Young-diagram inequalities for an SU(3) strip with one site, two triangles and one square per cell

For each n ∈ ℤ, the site aₙ has three states (colours), P swaps two sites, and

H = Σₙ [P(aₙ, aₙ₊₁) + P(aₙ, aₙ₊₃) + P(aₙ, aₙ₊₄)].

Bound the ground-state energy per site, e, in exact rationals.

Bounds and percentage ranges are rounded outwards (lower ends down, upper ends up), but values after ≈ are rounded to the nearest. The gap and percentages come from the printed bounds.

Averaged over n, let x = ⟨P(aₙ, aₙ₊₁)⟩, y = ⟨P(aₙ, aₙ₊₃)⟩ and z = ⟨P(aₙ, aₙ₊₄)⟩, so that e = x + y + z. A block here is two groups of sites, with one coupling inside each and one between them. The sum P(A) of all swaps in a group equals Σ(column − row) over the boxes of its Young diagram, which has at most three rows and is written by row lengths. The swaps across are P(A; B) = P(A ∪ B) − P(A) − P(B), and α⊗β → γ gives the diagrams of A, B and A ∪ B. A block's lowest level is a linear inequality on the means, and a linear program combines these.

Single bonds give x ≥ −1, y ≥ −1 and z ≥ −1, so e ≥ −1 − 1 − 1 = −3. Such blocks of three gain nothing without uncoupled pairs.

Blocks of four sites:
- P(a₁, a₃; a₂, a₄) is least for [11]⊗[2] → [211], at −2 + 1 − 1 = −2, tied with [2]⊗[11] → [211] and [2]⊗[2] → [22], so 3x + y ≥ −2 (the last optimum had −4).
- P(a₁, a₆; a₂, a₅) is least for [11]⊗[2] → [211], at −2 + 1 − 1 = −2, tied with [2]⊗[11] → [211] and [2]⊗[2] → [22], so x + z ≥ −1 (was −2).
- P(a₁, a₈; a₄, a₅) is least for [11]⊗[2] → [211], at −2 + 1 − 1 = −2, tied with [2]⊗[11] → [211] and [2]⊗[2] → [22], so y + z ≥ −1 (was −2).
Then e = (1/4)(3x + y) + (1/4)(x + z) + (3/4)(y + z) ≥ −1/2 − 1/4 − 3/4 = −3/2 = −1.5. An optimal point is x = −1/2, y = −1/2, z = −1/2. Such blocks of five gain nothing without uncoupled pairs.

Blocks of six sites:
- P(a₁, a₂, a₄, a₆, a₈; a₅) is least for [32]⊗[1] → [321], at 0 − 2 = −2, tied with [41]⊗[1] → [411], so 2x + 2y + z ≥ −2 (was −5/2).
- P(a₁, a₂, a₄, a₆, a₉; a₅) is least for [32]⊗[1] → [321], at 0 − 2 = −2, tied with [41]⊗[1] → [411], so 2x + y + 2z ≥ −2 (was −5/2).
- P(a₁, a₂, a₄, a₈, a₉; a₅) is least for [32]⊗[1] → [321], at 0 − 2 = −2, tied with [41]⊗[1] → [411], so x + 2y + 2z ≥ −2 (was −5/2).
Then e = (1/5)(2x + 2y + z) + (1/5)(2x + y + 2z) + (1/5)(x + 2y + 2z) ≥ −2/5 − 2/5 − 2/5 = −6/5 = −1.2. An optimal point is x = −2/5, y = −2/5, z = −2/5.

All two-group blocks of up to six among nine consecutive sites, with 8 unknowns, stay at −6/5.

From above, take products of antisymmetrized blocks. A swap is −1 inside one, and between blocks its mean is the chance of equal colours. Periods of 1, 2, 3 and 4 sites were searched.
- Single sites, repeated every two sites: give colour 1 to a₁ and colour 2 to a₂. Then x = 0, y = 0 and z = 1, so e ≤ 1.
- Pairs, repeated every three sites: antisymmetrize a₂a₃ in colours {1, 2}; give colour 3 to a₁. Then x = (2×0 − 1)/3 = −1/3, y = (1 + 2×1/2)/3 = 2/3 and z = (2×0 + 1/2)/3 = 1/6, so e ≤ 1/2 = 0.5.
- Up to three sites, repeated every three sites: antisymmetrize a₁a₂a₃ in a singlet. Then x = (−2×1 + 1/3)/3 = −5/9, y = 1/3 and z = 1/3, so e ≤ 1/9 ≈ 0.1111.

Numerically, weighted clusters of 9 sites certify e ≥ −0.951 (2 s), and a matrix-product state of bond dimension 32 certifies e ≤ −0.566 (3 s). The gap between the rational bounds −6/5 and 1/9 is 1.311, about 84% of the best upper bound's depth below the infinite-temperature energy of 1. By the numerical bounds, the rational lower bound's own error is 18 to 49% of that gap.

The matrix-product state has x = −0.229, y = −0.204 and z = −0.134 (uncertified).

With coupling J on the z bonds, e = x + y + Jz. Other blocks then matter too:
- P(a₁, a₅; a₂, a₄) is least for [11]⊗[2] → [211], at −2 + 1 − 1 = −2, tied with [2]⊗[11] → [211] and [2]⊗[2] → [22], so x + y ≥ −1.

J | optimal x, y, z | e ≥
0 to 1/2 | 0, −1, 0 | −1
1/2 to 4/3 | −2/5, −2/5, −2/5 | −4/5 − (2/5)J
4/3 to 4 | 0, 0, −1 | −J